A static Holstein distortion of the Kondo lattice model on a chain with four-rings and six sites per cell at n = 1

Spin-½ electrons move on an infinite one-dimensional lattice with sites A, B, C, D, E and F in each cell. Each site i also has a localized spin ½, labelled i′. Each cell's bonds, with the far end's cell offset in brackets, are of four types:
  α: A–C, D–F
  β: A–D, D–A(1)
  γ: B–C, E–F
  δ: C–F, F–C(1)
Coordination numbers are 3 for A and D, 1 for B and E, and 4 for C and F.

  H = −Σ_bonds t T_ij + Σ_sites J_K S_i·S_i′,

with q_i = n_i − 1, T_ij = Σ_σ (c†_iσ c_jσ + h.c.) and S_i the spin at i. Here t = 1 and J_K = 1.5. There is n = 1 electron per site, and e is the ground-state energy per site. A static distortion adds u n_i to H on A, and subtracts it on D, at an elastic cost Ku² per site, with |u| ≤ 4. For which K does the minimum of Φ = e(u) + Ku² provably lie at u ≠ 0, and where?

Bounds on e, Φ and |u| are rounded outwards (lower ones down, upper ones up), and the limits on K down. Gaps come from the printed numbers.

Lower bounds come from Anderson's argument. In a symmetry-averaged state equivalent terms have equal means, so one cell of H − μ Σ q_i has the same mean as any cluster operator h with the same total coefficient for each type of term. That mean is at least the lowest level of h over all particle numbers, or the sum of these if several clusters share h. The equivalent sites are A ~ D, B ~ E and C ~ F. At u ≠ 0 only the symmetries that keep the distortion count, so some types split. The coefficients are optimized on the sites A0 C0 D0 F0 (I) and B0 C0 E0 F0 (II), and then on A0 B0 C0 D0 F0 and C0 D0 E0 F0 C1, there with T_ij and S_i·S_j allowed on further pairs, in 9 s a point. Sites are named by position, so B1 is site B of cell 1. Upper bounds are from matrix-product states of bond dimension up to 56. The gap between the two is given relative to the energy 0.538 that the undistorted trial state gains over uncorrelated sites, filled at random so as to minimize just the on-site terms. At u = 0 these have energy −1.125.

At u = 0, with sites numbered from 1 as listed, the coefficients on four sites round to
  h on I = −2(T_12 + T_34)/2 − 2 T_13 − 0.73 T_24 + 3(S_1·S_1′ + S_3·S_3′)/2 + 0.78(S_2·S_2′ + S_4·S_4′)/2.
  h on II = −2(T_12 + T_34)/2 − 1.27 T_24 + 3(S_1·S_1′ + S_3·S_3′)/2 + 2.22(S_2·S_2′ + S_4·S_4′)/2.
With 0, 1, 2, … electrons the lowest levels are about 0.00, −3.24, −5.33, −5.82, −6.125, −5.82, −5.33, −3.24, 0.00 on I; 0.00, −2.42, −4.18, −5.34, −5.942, −5.34, −4.18, −2.42, 0.00 on II. The proved minima give e ≥ [−6.1247 − 5.9420]/6 ≥ −2.012.

At u = 2, the coefficients on four sites, at μ = 0, round to
  h on I = −T_12 − 2 T_13 − 0.41 T_24 − T_34 + 1.5 S_1·S_1′ + 0.13 S_2·S_2′ + 1.5 S_3·S_3′ + 0.13 S_4·S_4′ + 2 q_1 − 2 q_3 + 0.18 q_2 − 0.18 q_4.
  h on II = −T_12 − 1.59 T_24 − T_34 + 1.5 S_1·S_1′ + 1.37 S_2·S_2′ + 1.5 S_3·S_3′ + 1.37 S_4·S_4′ − 0.18 q_2 + 0.18 q_4.
The levels are about 0.00, −4.10, −6.49, −6.780, −6.802, −6.780, −6.49, −4.10, 0.00 on I; 0.00, −2.80, −4.66, −5.84, −6.539, −5.84, −4.66, −2.80, 0.00 on II. The proved minima give e ≥ [−6.8018 − 6.5394]/6 ≥ −2.224.

The table's other lower bounds, including all those on 5 sites, come from separate certificates that are not shown. Unless stated otherwise, what follows uses the better lower bound in each row.
u | lower bound, 4 sites | lower bound, 5 sites | upper bound | gap
0 | −2.012 | −1.888 | −1.663 | 42%
0.25 | −2.014 | −1.915 | – | –
0.5 | −2.023 | −1.926 | −1.674 | 47%
1 | −2.060 | −1.969 | −1.713 | 48%
1.5 | −2.127 | −2.042 | −1.810 | 43%
2 | −2.224 | −2.141 | −1.933 | 39%
2.5 | −2.342 | −2.258 | −2.068 | 35%
3 | −2.473 | −2.386 | −2.211 | 33%
4 | −2.753 | −2.667 | – | –

The lattice distorts if some trial state has Φ below the lower bound at u = 0:
  u = 0.5: −1.674 is too high
  u = 1: −1.713 is too high
  u = 1.5: −1.810 is too high
  u = 2: (−1.888 + 1.933)/2² proves it for K < 0.011
  u = 2.5: (−1.888 + 2.068)/2.5² proves it for K < 0.028
  u = 3: (−1.888 + 2.211)/3² proves it for K < 0.035
So u ≠ 0 for every K < 0.035. The bound from four sites would reach K < 0.022. If the trial energy at u = 0 were exact, the limit would be 0.067.

A symmetry reverses u, and e is concave in u since H is linear in it. So between grid points e lies above the chords of the lower bounds. At K = 0.029 the best trial state has Φ ≤ −2.211 + 0.029 × 3² ≤ −1.950.
range of u | slope of the chord | Φ is at least | verdict
0 to 0.25 | −0.108 | −1.914 | excluded
0.25 to 0.5 | −0.044 | −1.919 | excluded
0.5 to 1 | −0.086 | −1.940 | excluded
1 to 1.5 | −0.146 | −1.977 | possible
1.5 to 2 | −0.198 | −2.025 | possible
2 to 2.5 | −0.234 | −2.077 | possible
2.5 to 3 | −0.256 | −2.125 | possible
3 to 4 | −0.281 | −2.203 | possible
Solving for the crossings, and rounding outwards, leaves 1.11 ≤ |u| ≤ 4.

At K = 0.02, u = 3 gives Φ ≤ −2.031, which leaves 1.75 ≤ |u| ≤ 4. At K = 0.06, u = 2 gives Φ ≤ −1.693, which leaves every u. At K = 0.2, u = 0 gives Φ ≤ −1.663, which leaves |u| ≤ 1.34.